Ising model on the double hcp lattice, with J₁, J₁′, J₁″, J₄ and h

The infinite double hcp lattice has sites (0,0,0), (0,0,2) of type A and (0,1,−1), (1,0,1) of type B, repeated with periods (1,1,0), (−1,2,0) and (0,0,4), with metric R² = x² + xy + y² + 2z². Each site has a spin σ = ±1, and H = Σ J σᵢσⱼ − Σ h σᵢ, counting each pair once, with couplings labelled by symmetry class.

class | R² | example | pairs per site
1 | 3 | (0,0,0) to (1,0,1), A–B | 3
1′ | 3 | (0,0,0) to (1,1,0), A–A | 3/2
1″ | 3 | (1,0,1) to (0,2,1), B–B | 3/2
4 | 9 | (0,0,0) to (2,1,1), A–B | 6

Bound the ground-state energy per site, E₀, for (J₁, J₁′, J₁″, J₄, h) = (12, 5, −9, −2, 65), (4, −3, 3, 1, 41), (5, −3, 3, −2, 7) and (6, 6, 4, −1, 35).

With spatial averages M = ⟨σ⟩ and C = ⟨σᵢσⱼ⟩, the energy per site is E = 3J₁C₁ + (3/2)J₁′C₁′ + (3/2)J₁″C₁″ + 6J₄C₄ − (1/2)hM_A − (1/2)hM_B. An inequality that holds in every state of a small cluster can be averaged over all the cluster's symmetry images. That makes it a linear constraint on these moments in any configuration, periodic or not. Below, a, b, c, … are the values on a cluster's sites, in order, and brackets give the classes of their pairs. Each step adds a constraint that the last optimum violates, and minimizes E again. The steps were picked from a wider search, with the final certificate known.

For (12, 5, −9, −2, 65), E = −(65/2)M_A − (65/2)M_B + 36C₁ + (15/2)C₁′ − (27/2)C₁″ − 12C₄. Term by term, E ≥ −134 at the moments (M_A, M_B, C₁, C₁′, C₁″, C₄) = (1, 1, −1, −1, 1, 1).
On the pair a (0,0,0), b (1,0,1) [types AB; in class 1], L₁ = ⟨(1−a)(1−b)⟩ = 1 − M_A − M_B + C₁ ≥ 0. It was −2 at the last optimum; now linear programming gives E ≥ −69 at (1, −1, −1, −1, 1, 1).
On (0,0,0), (1,1,0) [types AA; in class 1′], L₂ = ⟨(1−a)(1−b)⟩ = 1 − 2M_A + C₁′ ≥ 0. It was −2, but (0, 0, −1, −1, 1, 1) still reaches −69.
On the triangle a (0,0,0), b (1,0,1), c (2,1,1) [types ABB; ab in class 1; bc in 1″; ac in 4], ⟨(a+b−c)²⟩ = 3 + 2C₁ − 2C₁″ − 2C₄ ≥ 1, as the sum is odd, so L₃ = 1 + C₁ − C₁″ − C₄ ≥ 0. It was −2; now E ≥ −107/2 at (0, 1, 0, −1, 1, 0).
On (2,−1,0), (0,0,0), (1,1,0) [types AAA; all pairs in class 1′], (a+b+c)² ≥ 1 gives L₄ = 1 + 3C₁′ ≥ 0. It was −2; now E ≥ −154/3 at (1/3, 1, 1/3, −1/3, 1, 1/3).
The certificate is E + 154/3 = 24L₁ + (17/4)L₂ + 12L₃ + (13/12)L₄ + (17/2)(1 − M_B) + (3/2)(1 − C₁″), in which no term is negative. From above, a search of periodic cells suggests σ = −1 only where 2x + 3z ≡ 0 mod 6 (12-site cell). Per cell 12 of 36, 12 of 18, 0 of 18 and 24 of 72 pairs are antiparallel, which matches the optimum, so E₀ = −154/3.
Relative to the ordering energy (a uniformly random configuration’s energy minus this one’s), 154/3, the gap went 161%, 34%, 34%, 4.2%, 0, and dropping one constraint reopens it to 85% (L₁), 11% (L₂), 25% (L₃) or 4.2% (L₄). For general couplings the multipliers are 3J₁ + 6J₄ on L₁, (h − 6J₁ − 12J₄)/4 on L₂, −6J₄ on L₃, (6J₁ + 6J₁′ + 12J₄ − h)/12 on L₄, (h − 6J₁ − 12J₄)/2 on (1 − M_B) and (12J₄ − 3J₁″)/2 on (1 − C₁″). Varying h alone, the proof holds for 48 ≤ h ≤ 78. Below 48 the structure is beaten by σ = −1 only where 2x + 3z ≡ 0, 2 mod 6 (12-site cell), with moments (−1/3, 1, −1/3, −1/3, 1, −1/3). Above 78 it is beaten by σ = +1 everywhere, with moments (1, 1, 1, 1, 1, 1).

For (4, −3, 3, 1, 41), E = −(41/2)M_A − (41/2)M_B + 12C₁ − (9/2)C₁′ + (9/2)C₁″ + 6C₄. With L₁ to L₄, E ≥ −44 at (1, 1, 1, 1, −1, −1).
On (0,0,0), (2,1,1) [types AB; in class 4], L₅ = ⟨(1−a)(1−b)⟩ = 1 − M_A − M_B + C₄ ≥ 0. It was −2; now E ≥ −32 at (1, 1, 1, 1, −1, 1).
On (1,0,1), (0,2,1) [types BB; in class 1″], L₆ = ⟨(1−a)(1−b)⟩ = 1 − 2M_B + C₁″ ≥ 0. It was −2; now E ≥ −59/2 at (1, 0, 0, 1, −1, 0).
On (1,0,1), (2,1,1), (0,2,1) [types BBB; all pairs in class 1″], (a+b+c)² ≥ 1 gives L₇ = 1 + 3C₁″ ≥ 0. It was −2; now E ≥ −82/3 at (1, 1/3, 1/3, 1, −1/3, 1/3).
The certificate is E + 82/3 = 12L₁ + 6L₅ + (5/4)L₆ + (13/12)L₇ + (5/2)(1 − M_A) + (9/2)(1 − C₁′). Take σ = −1 only where 2x + 2y + 3z ≡ 1 mod 6 (12-site cell). Per cell 12 of 36, 0 of 18, 12 of 18 and 24 of 72 pairs are antiparallel, which matches the optimum, so E₀ = −82/3.
Relative to the ordering energy, 82/3, the gap went 61%, 17%, 7.9%, 0, and dropping one constraint reopens it to 59% (L₁), 29% (L₅), 6.1% (L₆) or 7.9% (L₇). The simpler choice of σ = +1 everywhere has moments (1, 1, 1, 1, 1, 1), so the certificate's nonzero term is L₇ = 4, and it lies (13/12)·4 = 13/3 above the lower bound.

For (5, −3, 3, −2, 7), E = −(7/2)M_A − (7/2)M_B + 15C₁ − (9/2)C₁′ + (9/2)C₁″ − 12C₄. With L₁ to L₇, E ≥ −76/3 at (1, −1/3, −1/3, 1, −1/3, 1).
On (0,0,0), (1,1,0), (0,−1,1) [types AAB; ac in 1; ab in 1′; bc in 4], (a−b+c)² ≥ 1 gives L₈ = 1 + C₁ − C₁′ − C₄ ≥ 0. It was −4/3; now E ≥ −58/3 at (1/3, 1/3, −1/3, −1/3, −1/3, 1).
On (−2,1,0), (1,0,1), (0,2,1) [types ABB; bc in 1″; ab, ac in 4], (b+c−a)² ≥ 1 gives L₉ = 1 + C₁″ − 2C₄ ≥ 0. It was −4/3; now E ≥ −19 at (1/3, −1/3, −1, −1/3, −1/3, 1/3).
On (0,0,0), (1,1,0), (1,0,1) [types AAB; ac, bc in 1; ab in 1′], (a+b+c)² ≥ 1 gives L₁₀ = 1 + 2C₁ + C₁′ ≥ 0. It was −4/3; now E ≥ −143/9 at (5/9, −1/9, −5/9, 1/9, −1/3, 1/3).
On (0,0,0), (0,−1,1), (1,0,1) [types ABB; ab, ac in 1; bc in 1″], (a+b+c)² ≥ 1 gives L₁₁ = 1 + 2C₁ + C₁″ ≥ 0. It was −4/9; now E ≥ −61/4 at (1/2, 0, −1/2, 0, 0, 1/2).
On a (0,0,0), b (1,0,1), c (−2,3,1), d (1,1,2) [types ABBA; ab, bd in 1; ac, cd in 4; bc in a further class 4‴, with R² = 9; ad in a further class 5, with R² = 11], ⟨(a+b−c+d−1)²⟩ = 5 − 4M_A + 4C₁ − 4C₄ − 2C₄‴ + 2C₅ ≥ 1, so 2 − 2M_A + 2C₁ − 2C₄ − C₄‴ + C₅ ≥ 0. On a (−2,1,0), b (0,−1,1), c (1,0,1), d (0,2,1), e (0,0,2) [types ABBBA; be, ce in 1; bc, cd in 1″; ab, de in a further class 2, with R² = 6; ac, ad in 4; bd in 4‴; ae in 5], ⟨(b+c+d+e−a)²⟩ = 5 + 4C₁ + 4C₁″ − 4C₄ + 2C₄‴ − 2C₅ ≥ 1, so 2 + 2C₁ + 2C₁″ − 2C₄ + C₄‴ − C₅ ≥ 0. Adding these two cancels C₄‴ and C₅ and leaves 4 − 2M_A + 4C₁ + 2C₁″ − 4C₄ ≥ 0, or L₁₂ = 2 − M_A + 2C₁ + C₁″ − 2C₄ ≥ 0. It was −1/2, but (0, 1/2, −1/2, 0, 0, 1/2) still reaches −61/4.
On the regular tetrahedron a (0,0,0), b (0,−1,1), c (1,0,1), d (−1,1,1) [types ABBB; ab, ac, ad in 1; bc, bd, cd in 1″], ⟨(a+b+c+d−1)²⟩ = 5 − 2M_A − 6M_B + 6C₁ + 6C₁″ ≥ 1, so L₁₃ = 2 − M_A − 3M_B + 3C₁ + 3C₁″ ≥ 0. It was −1; now E ≥ −169/12 at (0, 1/6, −1/2, 0, 0, 1/2).
On the tetrahedron a (0,0,0), b (0,3,0), c (1,0,1), d (−1,1,1) [types AABB; ac, ad in 1; cd in 1″; bc, bd in 4; ab in a further class 4′, with R² = 9], ⟨(a−b+c+d−1)²⟩ = 5 − 4M_B + 4C₁ + 2C₁″ − 4C₄ − 2C₄′ ≥ 1, so 2 − 2M_B + 2C₁ + C₁″ − 2C₄ − C₄′ ≥ 0. On a (2,−1,0), b (0,0,0), c (3,0,0), d (1,0,1), e (0,2,1) [types AAABB; ad, bd in 1; ab, ac in 1′; de in 1″; be, cd in 2; ae, ce in 4; bc in 4′], ⟨(a+b+c+d−e)²⟩ = 5 + 4C₁ + 4C₁′ − 2C₁″ − 4C₄ + 2C₄′ ≥ 1, so 2 + 2C₁ + 2C₁′ − C₁″ − 2C₄ + C₄′ ≥ 0. Adding these two cancels C₄′ and leaves 4 − 2M_B + 4C₁ + 2C₁′ − 4C₄ ≥ 0, or L₁₄ = 2 − M_B + 2C₁ + C₁′ − 2C₄ ≥ 0. It was −1/6; now E ≥ −14 at (1/3, 1/3, −1/3, 1/9, 1/9, 5/9).
The certificate is E + 14 = L₃ + 5L₈ + (5/2)L₁₂ + L₁₃ + (1/2)L₁₄. Take σ = −1 only where x − y ≡ 0, 4, 5 mod 9 (12-site cell). Per cell 24 of 36, 8 of 18, 8 of 18 and 16 of 72 pairs are antiparallel, which matches the optimum, so E₀ = −14.
Relative to the ordering energy, 14, the gap went 81%, 38%, 36%, 13%, 8.9%, 8.9%, 0.60%, 0, and dropping one constraint reopens it to 0.61% (L₃), 33% (L₈), 8.9% (L₁₂), 6.1% (L₁₃) or 0.60% (L₁₄). For general couplings the multipliers are (17h − 30J₁ − 7J₁′ − 16J₁″ − 32J₄)/6 on L₃, (6J₁ − J₁′ + 2J₁″ + 4J₄ − 3h)/2 on L₈, (2h − 6J₁ − J₁′ − J₁″ − 8J₄)/2 on L₉, (6J₁ + 2J₁′ + 2J₁″ + 4J₄ − h)/6 on L₁₂, (2h − 3J₁ − J₁′ − J₁″ − 2J₄)/3 on L₁₃ and (6J₁ + 2J₁′ + 2J₁″ + 4J₄ − 3h)/2 on L₁₄. Varying J₄ alone, the proof holds for −9/4 ≤ J₄ ≤ −2.

For (6, 6, 4, −1, 35), E = −(35/2)M_A − (35/2)M_B + 18C₁ + 9C₁′ + 6C₁″ − 6C₄. With L₁ to L₁₄, E ≥ −203/9 at (1/3, 5/9, −1/9, −1/3, 1/9, 4/9).
On the regular tetrahedron a (2,−1,0), b (0,0,0), c (1,1,0), d (1,0,1) [types AAAB; ad, bd, cd in 1; ab, ac, bc in 1′], ⟨(a+b+c+d−1)²⟩ = 5 − 6M_A − 2M_B + 6C₁ + 6C₁′ ≥ 1, so L₁₅ = 2 − 3M_A − M_B + 3C₁ + 3C₁′ ≥ 0. It was −8/9; now E ≥ −473/23 at (7/23, 13/23, −3/23, −1/23, 3/23, 13/23).
On a (0,0,0), b (1,1,0), c (−1,2,0), d (0,3,0), e (1,0,1), f (−1,1,1), g (2,1,1), k (0,2,1) [types AAAABBBB], add these lines, whose means follow the arrows:
  3d − 3b − 6(a + c) → −12M_A
  −3k − 6e − 9f → −18M_B
  4(af + cf) + ae + be + bk + ck → 12C₁
  4ac + ab + bc → 6C₁′
  4ef + 3eg + ek + fk → 9C₁″
  −3(ag + cg + de + df) → −12C₄
  ak + bf + ce − 3dg → 0, in class 2
Over 2⁸ states the least sum is −19, so L₁₆ = 19 − 12M_A − 18M_B + 12C₁ + 6C₁′ + 9C₁″ − 12C₄ ≥ 0. It was −52/23; now E ≥ −39/2 at (1/2, 1/2, 0, 0, 0, 1/3).
The certificate is E + 39/2 = (39/8)L₁ + (3/16)L₂ + (3/16)L₆ + (7/16)L₁₃ + (31/16)L₁₅ + (1/2)L₁₆. Take σ = −1 only where y + 2z ≡ 0 mod 4 (16-site cell). Per cell 24 of 48, 12 of 24, 12 of 24 and 32 of 96 pairs are antiparallel, which matches the optimum, so E₀ = −39/2.
Relative to the ordering energy, 39/2, the gap went 16%, 5.5%, 0, and dropping one constraint reopens it to 13% (L₁), 0.70% (L₂), 0.43% (L₆), 2.6% (L₁₃), 13% (L₁₅) or 5.5% (L₁₆). As M_B = 1/2 − (3/8)L₁ + (3/16)L₂ − (9/16)L₆ + (3/16)L₁₃ − (1/16)L₁₅, any configuration within ε of E₀ has 1/2 − 3ε ≤ M_B ≤ 1/2 + ε.

The searches whose results were kept took 1 s.